Exactly solvable pieces for the SU(5) Heisenberg model on a modulated body-centred cubic lattice, J = (2/3, 2/3, 1, 3/4)

SU(5) spins, each with five colours, sit on an infinite body-centred cubic lattice with a periodic pattern of couplings. Its 3D cell has four sites (A1, A2, B, C), and B(−1,0,0) is B shifted by (−1,0,0) cells. Each cell's 16 bonds form four symmetry classes:
class 1, J₁ = 2/3: A1–B, A1–B(−1,0,0), A2–B(0,0,1), A2–B(−1,0,1) (making one-dimensional strands)
class 2, J₂ = 2/3: A1–A2, A1–A2(−1,0,0), A1–A2(0,1,0), A1–A2(−1,1,0) (making sheets)
class 3, J₃ = 1: B–C, B–C(1,0,0), B–C(0,1,0), B–C(1,1,0) (making sheets)
class 4, J₄ = 3/4: A1–C(0,1,1), A1–C(−1,1,1), A2–C, A2–C(1,0,0) (making one-dimensional strands)
H = Σ J Pᵢⱼ counts each bond once, and Pᵢⱼ swaps two sites' colours. Bound the ground-state energy per site, e.

Decimal bounds are rounded outwards (lower ones down, upper ones up). Gaps and percentages come from the printed numbers.

Let pₖ be the mean of ⟨P⟩ over class k. The classes have 1, 1, 1 and 1 bonds per site, so e = (2/3)p₁ + (2/3)p₂ + p₃ + (3/4)p₄. An operator inequality on a small piece, averaged over its symmetry copies, constrains p₁, p₂, p₃ and p₄ in any state. Minimizing e under such constraints gives a lower bound. A piece's sites are numbered as listed. The sum C of all swaps within a set equals Σ (column − row) over the boxes of its Young diagram, which has at most five rows, and subsets' diagrams combine by the Littlewood–Richardson rule. Diagrams are given by row lengths, in the order of the C terms.

Single bonds allow −1 ≤ p₁, p₂, p₃, p₄ ≤ 1, so e ≥ −37/12, with the optimum p = (−1, −1, −1, −1).

Stars.
(a) On the six-arm star {A1, A2, A2(−1,0,0), A2(0,1,0), A2(−1,1,0), C(0,1,1), C(−1,1,1)}, P₁₂+P₁₃+P₁₄+P₁₅+P₁₆+P₁₇ = C(1…7) − C(2…7) has minimum −4, at [2,2,1³] [2,2,1,1] (C = −9, −5) and [3,1⁴] [3,1³] (C = −7, −3), and next −3, for example at [2³,1] [2³] (C = −6, −3). Its bonds 1–2, 1–3, 1–4, 1–5 (class 2) and 1–6, 1–7 (class 4) give 4p₂ + 2p₄ ≥ −4, which the last optimum's −6 violates.
(b) On the eight-arm star {B, A1, C, A1(1,0,0), A2(0,0,−1), C(1,0,0), C(0,1,0), A2(1,0,−1), C(1,1,0)}, P₁₂+P₁₃+P₁₄+P₁₅+P₁₆+P₁₇+P₁₈+P₁₉ = C(1…9) − C(2…9) has minimum −4, at [2⁴,1] [2⁴] (C = −12, −8), [3,2,2,1,1] [3,2,2,1] (C = −8, −4), [3,3,1³] [3,3,1,1] (C = −6, −2) and others, and next −3. Its bonds 1–2, 1–4, 1–5, 1–8 (class 1) and 1–3, 1–6, 1–7, 1–9 (class 3) give 4p₁ + 4p₃ ≥ −4, which the last optimum's −8 violates.
(c) The eight-arm star {C, A2, B, A2(−1,0,0), B(−1,0,0), B(0,−1,0), A1(0,−1,−1), B(−1,−1,0), A1(1,−1,−1)} has the levels of (b). Its bonds 1–3, 1–5, 1–6, 1–8 (class 3) and 1–2, 1–4, 1–7, 1–9 (class 4) give 4p₃ + 4p₄ ≥ −4, which the last optimum's −8 violates.
(d) The eight-arm star {A1, A2, B, A2(−1,0,0), A2(0,1,0), B(−1,0,0), A2(−1,1,0), C(0,1,1), C(−1,1,1)} has the levels of (b). Its bonds 1–3, 1–6 (class 1), 1–2, 1–4, 1–5, 1–7 (class 2) and 1–8, 1–9 (class 4) give 2p₁ + 4p₂ + 2p₄ ≥ −4, which the last optimum's −8 violates.
By (a), (b), (c) and (d), e = (1/8)(4p₂ + 2p₄) + (7/48)(4p₁ + 4p₃) + (5/48)(4p₃ + 4p₄) + (1/24)(2p₁ + 4p₂ + 2p₄) ≥ −1/2 − 7/12 − 5/12 − 1/6 = −5/3, now at p = (0, −1, −1, 0).

Complete multipartite pieces.
(e) On the complete bipartite graph of 2 + 4 sites {A1, C, A2, B, A2(−1,0,0), B(−1,0,0)}, P₁₃+P₁₄+P₁₅+P₁₆+P₂₃+P₂₄+P₂₅+P₂₆ = C(1…6) − C(3…6) − C(1,2) has minimum −6, at [2,1⁴] [2,1,1] [1,1] (C = −9, −2, −1), and next −4, for example at [2,2,1,1] [2,2] [1,1] (C = −5, 0, −1). Its bonds 1–4, 1–6 (class 1), 1–3, 1–5 (class 2), 2–4, 2–6 (class 3) and 2–3, 2–5 (class 4) give 2p₁ + 2p₂ + 2p₃ + 2p₄ ≥ −6, which the last optimum's −4 satisfies.
They gain nothing, as p = (0, −1, −1, 0) still satisfies all 22 inequalities kept for these pieces. The others aren't listed here.

Trial states give upper bounds.
A group of n sites, antisymmetrized in n colours, has P = −1 inside. Between groups of n and m sites with s colours in common, ⟨P⟩ = s/(nm).
Colour {A1, A2, A1(0,−1,0), A2(−1,0,0)} with 1,2,3,4 and {B, C, B(0,−1,0), C(1,0,0)} with 1,2,3,5, and repeat by (1,0,−1), (1,−1,0) and (0,1,1). Then p₁ = 3/16, p₂ = (4 × (−1) + 4 × 1/4)/8 = −3/8, p₃ = (4 × (−1) + 4 × 1/4)/8 = −3/8 and p₄ = 3/16, so e ≤ −23/64 < −0.3593.
Colour {A1, A2(−1,0,0)} with 1,2, {A2, B(0,0,1), C(0,0,1), B(−1,0,1), C(0,1,1)} with 1,2,3,4,5 and {B, A1(0,0,−1), A2(0,0,−1), C(0,1,0), A1(1,0,−1)} with 1,2,3,4,5, and repeat by (2,0,−1), (1,−1,0) and (0,1,1). Then p₁ = (3 × (−1) + 9 × 1/5)/12 = −1/10, p₂ = (3 × (−1) + 9 × 1/5)/12 = −1/10, p₃ = (5 × (−1) + 7 × 1/5)/12 = −3/10 and p₄ = (2 × (−1) + 10 × 1/5)/12 = 0, so e ≤ −13/30 < −0.4333.
Random colours have e = 37/60, and the second state gains 21/20 on that.

Each row keeps the pieces above it, except in the last column. Gaps run from the exact fractions above to the −13/30 of the second state, relative to that gain.
pieces added | inequalities kept for these pieces (the strongest for each left side) | e ≥ | gap | e ≥ from these and single bonds
single bonds | 8 | −3.0834 | 252% | −3.0834
stars | 29 | −1.6667 | 117% | −1.6667
complete multipartite pieces | 22 | −1.6667 | 117% | −2.3750
The last column also rests on:
  4p₃ + 4p₄ ≥ −6, from equal weights on the complete bipartite graph of 2 + 4 sites {C, C(1,0,0), A2, B, B(0,−1,0), A1(1,−1,−1)}
  for complete multipartite pieces, e = (1/4)p₃ + (1/3)(2p₁ + 2p₂ + 2p₃ + 2p₄) + (1/48)(4p₃ + 4p₄) ≥ −1/4 − 2 − 1/8 = −19/8
Of the inequalities kept in all rows together, 45 aren't printed above, as no bound in the table needs them.

So −1.6667 ≤ e ≤ −0.4333. The second state leaves slack 18/5 in (a), 12/5 in (b), 14/5 in (c) and 17/5 in (d). Multiplied by 1/8, 7/48, 5/48 and 1/24, that is 36.5%, 28.4%, 23.6% and 11.5% of the gap of 37/30. With e ≤ −13/30, single bonds and the lettered inequalities force p₃ ≤ 0.984.

With unweighted pieces alone, the bound depends on the number of colours as follows:
colours | inequalities that decide | e ≥
2 | 4p₂ + 2p₄ ≥ −1 (six-arm star); 4p₁ + 4p₃ ≥ −1 (eight-arm star); 4p₃ + 4p₄ ≥ −1 (eight-arm star); 2p₁ + 4p₂ + 2p₄ ≥ −1 (eight-arm star) | −5/12
3 | 4p₂ + 2p₄ ≥ −2 (six-arm star); 4p₁ + 4p₃ ≥ −2 (eight-arm star); 4p₃ + 4p₄ ≥ −2 (eight-arm star); 2p₁ + 4p₂ + 2p₄ ≥ −2 (eight-arm star) | −5/6
4 | 4p₂ + 2p₄ ≥ −3 (six-arm star); 4p₁ + 4p₃ ≥ −3 (eight-arm star); 4p₃ + 4p₄ ≥ −3 (eight-arm star); 2p₁ + 4p₂ + 2p₄ ≥ −3 (eight-arm star) | −5/4
5 | 4p₂ + 2p₄ ≥ −4 (six-arm star); 4p₁ + 4p₃ ≥ −4 (eight-arm star); 4p₃ + 4p₄ ≥ −4 (eight-arm star); 2p₁ + 4p₂ + 2p₄ ≥ −4 (eight-arm star) | −5/3
6 | p₂ ≥ −1 (bond); 4p₁ + 4p₃ ≥ −5 (eight-arm star); 4p₃ + 4p₄ ≥ −5 (eight-arm star); 2p₁ + 4p₂ + 2p₄ ≥ −5 (eight-arm star) | −97/48
8 | p₂ ≥ −1 (bond); 4p₁ + 4p₃ ≥ −7 (eight-arm star); 4p₃ + 4p₄ ≥ −7 (eight-arm star); 2p₁ + 4p₂ + 2p₄ ≥ −7 (eight-arm star) | −131/48